Handy–Bessis bounds for the double well x⁸ − 8x⁴ − x²

A particle on the whole line has H = p² + V, with V = x⁸ − 8x⁴ − x² and ħ = 2m = 1. V has local minima of −18.0 at x ≈ ±1.42; a local maximum of 0 at x = 0. Bound the lowest level, E₀.

Bounds, including derived ones, are rounded outwards (lower ones down, upper ones up). Widths come from the printed numbers, and keep two significant digits.

The lowest state has no node, so μₜ = ∫xᵗψ dx are the moments of a positive measure. For a test function h, (H − E)h = R with
  R = −h″ + (x⁸ − 8x⁴ − x² − E)h.
At E = E₀, ∫Rψ dx = 0. Taking h = xᵗ for even t gives
  μₜ₊₈ − 8μₜ₊₄ − μₜ₊₂ − Eμₜ − t(t − 1)μₜ₋₂ = 0
With μ₀ = 1, in terms of E, μ₂, μ₄ and μ₆,
  μ₈ = E + μ₂ + 8μ₄
  μ₁₀ = 2 + Eμ₂ + μ₄ + 8μ₆
  μ₁₂ = 8E + 20μ₂ + 64μ₄ + Eμ₄ + μ₆
  μ₁₄ = 16 + E + μ₂ + 8Eμ₂ + 46μ₄ + 64μ₆ + Eμ₆
  μ₁₆ = 2 + 64E + E² + 160μ₂ + 2Eμ₂ + 513μ₄ + 16Eμ₄ + 72μ₆

Their Hankel matrix must be positive. For instance,
  μ₄μ₈ − μ₆² = Eμ₄ + μ₂μ₄ + 8μ₄² − μ₆² ≥ 0
  μ₆μ₁₀ − μ₈² = −E² − 2Eμ₂ − 16Eμ₄ + 2μ₆ − μ₂² − 16μ₂μ₄ + Eμ₂μ₆ − 64μ₄² + μ₄μ₆ + 8μ₆² ≥ 0
Where that fails, some h has R > 0, which the integral above forbids at E₀. At E = −8.8,
  h = x¹⁴ − 17x¹² + 110x¹⁰ − 327x⁸ + 418x⁶ − 190x⁴ + 150x² + 42
  h″ = 182x¹² − 2244x¹⁰ + 9900x⁸ − 18312x⁶ + 12540x⁴ − 2280x² + 300
  R = x²² − 17x²⁰ + 102x¹⁸ − 192x¹⁶ − 436.2x¹⁴ + 1984.4x¹² + 345x¹⁰ − 11633.6x⁸ + 20980.4x⁶ − 14698x⁴ + 3558x² + 69.6
R is positive, with minimum 5.0 at x ≈ ±0.869. As h > 0 too, the local energy E + R/h exceeds E, and E₀ > −8.8 (Barta).
At E = −6,
  h = x¹² − 9x¹⁰ + 20x⁸ + 21x⁶ − 75x⁴ − 22x² − 5
  h″ = 132x¹⁰ − 810x⁸ + 1120x⁶ + 630x⁴ − 900x² − 44
  R = x²⁰ − 9x¹⁸ + 12x¹⁶ + 92x¹⁴ − 220x¹² − 396x¹⁰ + 1504x⁸ − 743x⁶ − 1018x⁴ + 773x² + 14
R is positive, with minimum 3.5 at x ≈ ±1.61. Here h changes sign at x ≈ ±1.81. Kept only where h < 0, so that hR < 0, the test function is a trial state of energy below E, so E₀ < −6.
The table has the best bounds found as more moments are used, each with an exactly checked h. Diagonalization guides the search for E. The interval's width is relative to the first excitation energy, E₁ − E₀ ≈ 0.0465.

moments up to | largest parity block | E₀ | width | seconds
x⁸ | 3 | ≥ −18.040 | — | 0.02
x¹⁰ | 3 | ≥ −18.040 | — | 0.02
x¹² | 4 | ≥ −17.830 | — | 0.03
x¹⁴ | 4 | [−13.836, 0.879] | 320 | 0.03
x¹⁶ | 5 | [−10.638, −0.641] | 210 | 0.03
x²⁰ | 6 | [−10.206, −6.349] | 83 | 0.04
x²⁴ | 7 | [−8.383, −7.176] | 26 | 0.04
x²⁸ | 8 | [−8.115, −7.821] | 6.3 | 0.05
x³² | 9 | [−7.980, −7.918] | 1.3 | 0.07
x⁴⁰ | 11 | [−7.9524, −7.9491] | 0.071 | 0.1

Any positive factor may multiply both the measure and the test function, which changes the recursion. With moments up to x²⁸, and factors scaled to the diagonalized state's size:

factor | E₀ | width
exp(−0.06x²) | [−8.133, −7.830] | 6.5
exp(−0.16x²) | [−8.156, −7.859] | 6.4
exp(−0.4x²) | [−8.158, −7.896] | 5.6
exp(−0.02x⁴) | [−8.109, −7.859] | 5.4
exp(−0.04x⁴) | [−8.095, −7.896] | 4.3
exp(−0.1x⁴) | [−8.019, −7.929] | 1.9

With the factor exp(−0.1x⁴),
  R = −h″ + 0.8x³h′ + (x⁸ − 0.16x⁶ − 8x⁴ + 0.2x² − E)h
  μₜ₊₈ − 0.16μₜ₊₆ − 8μₜ₊₄ + 0.2(4t + 1)μₜ₊₂ − Eμₜ − t(t − 1)μₜ₋₂ = 0
At E = −9,
  h = x¹⁴ + 1000x¹⁰ − 6700x⁸ + 10000x⁶ + 3000x⁴ + 9200x² + 2800
  h′ = 14x¹³ + 10000x⁹ − 53600x⁷ + 60000x⁵ + 12000x³ + 18400x
  h″ = 182x¹² + 90000x⁸ − 375200x⁶ + 300000x⁴ + 36000x² + 18400
  R = x²² − 0.16x²⁰ + 992x¹⁸ − 6848.6x¹⁶ + 3081x¹⁴ + 63018x¹² − 106500x¹⁰ − 122972x⁸ + 401352x⁶ − 278840x⁴ + 47360x² + 6800
R is positive, with minimum 230 at x ≈ ±0.775. Also h > 0, so E₀ > −9.
At E = −7.2,
  h = x¹² − 12.5x¹⁰ + 54x⁸ − 89x⁶ + 50x⁴ − 55x² + 1
  h′ = 12x¹¹ − 125x⁹ + 432x⁷ − 534x⁵ + 200x³ − 110x
  h″ = 132x¹⁰ − 1125x⁸ + 3024x⁶ − 2670x⁴ + 600x² − 110
  R = x²⁰ − 12.66x¹⁸ + 48x¹⁶ + 12.16x¹⁴ − 463.06x¹² + 783.4x¹⁰ + 678.6x⁸ − 3054.96x⁶ + 2923x⁴ − 995.8x² + 117.2
R is positive, with minimum 5.8 at x ≈ ±0.528. Here h changes sign at x ≈ ±0.136 and ±1.97, so E₀ < −7.2.

moments up to | E₀ with this factor | width | seconds
x⁸ | ≥ −16.966 | — | 0.01
x¹⁰ | [−14.860, 0.575] | 330 | 0.03
x¹² | [−14.860, −1.641] | 280 | 0.03
x¹⁴ | [−14.303, −2.149] | 260 | 0.03
x¹⁶ | [−9.727, −2.189] | 160 | 0.03
x²⁰ | [−8.938, −7.401] | 33 | 0.04
x²⁴ | [−8.061, −7.638] | 9.1 | 0.05
x²⁸ | [−8.019, −7.929] | 1.9 | 0.06
x³² | [−7.9534, −7.934] | 0.42 | 0.07
x⁴⁰ | [−7.95002, −7.9493] | 0.015 | 0.1

E₀ is concave in the coefficient of x² in V, with slope ⟨x²⟩. The same method gives E₀ ≥ −8.27104 at −1.2 and E₀ ≥ −7.63152 at −0.8. The chords to E₀ ≤ −7.9493 at −1 put ⟨x²⟩ in [1.588, 1.609], and diagonalization gives 1.599.

Let E* be the lowest level for odd states. With test functions x exp(−0.1x⁴) h,
  R = −h″ + (0.8x³ − 2x⁻¹)h′ + (x⁸ − 0.16x⁶ − 8x⁴ + x² − E)h
  μₜ₊₈ − 0.16μₜ₊₆ − 8μₜ₊₄ + 0.2(4t + 5)μₜ₊₂ − Eμₜ − t(t + 1)μₜ₋₂ = 0
  μ₈ = E − μ₂ + 8μ₄ + 0.16μ₆
  μ₁₀ = (3750 + 100E − 100μ₂ + 625Eμ₂ − 825μ₄ + 5016μ₆)/625
  μ₁₂ = (15000 + 125400E + 187100μ₂ + 2500Eμ₂ + 996700μ₄ + 15625Eμ₄ − 25561μ₆)/15625
At E = −9.3,
  h = x⁸ − 7.6x⁶ + 16x⁴ − 6x² + 7.3
  h′ = 8x⁷ − 45.6x⁵ + 64x³ − 12x
  h″ = 56x⁶ − 228x⁴ + 192x² − 12
  R = x¹⁶ − 7.76x¹⁴ + 9.216x¹² + 59.64x¹⁰ − 154.52x⁸ − 28.648x⁶ + 394x⁴ − 368.5x² + 103.89
R is positive, with minimum 2.2 at x ≈ ±1.40. Also h > 0, so E* > −9.3.
At E = −7.5,
  h = x¹² − 11.4x¹⁰ + 44x⁸ − 62x⁶ + 35x⁴ − 62x² − 23
  h′ = 12x¹¹ − 114x⁹ + 352x⁷ − 372x⁵ + 140x³ − 124x
  h″ = 132x¹⁰ − 1026x⁸ + 2464x⁶ − 1860x⁴ + 420x² − 124
  R = x²⁰ − 11.56x¹⁸ + 37.824x¹⁶ + 32.76x¹⁴ − 402.18x¹² + 512.5x¹⁰ + 931.32x⁸ − 2986.32x⁶ + 2889.3x⁴ − 1188x² + 199.5
R is positive, with minimum 3.8 at x ≈ ±1.16. Here h changes sign at x ≈ ±1.96, so E* < −7.5.
Moments up to x⁴⁰ put E* in [−7.90356, −7.90316], and E* − E₀ in [0.04574, 0.04686].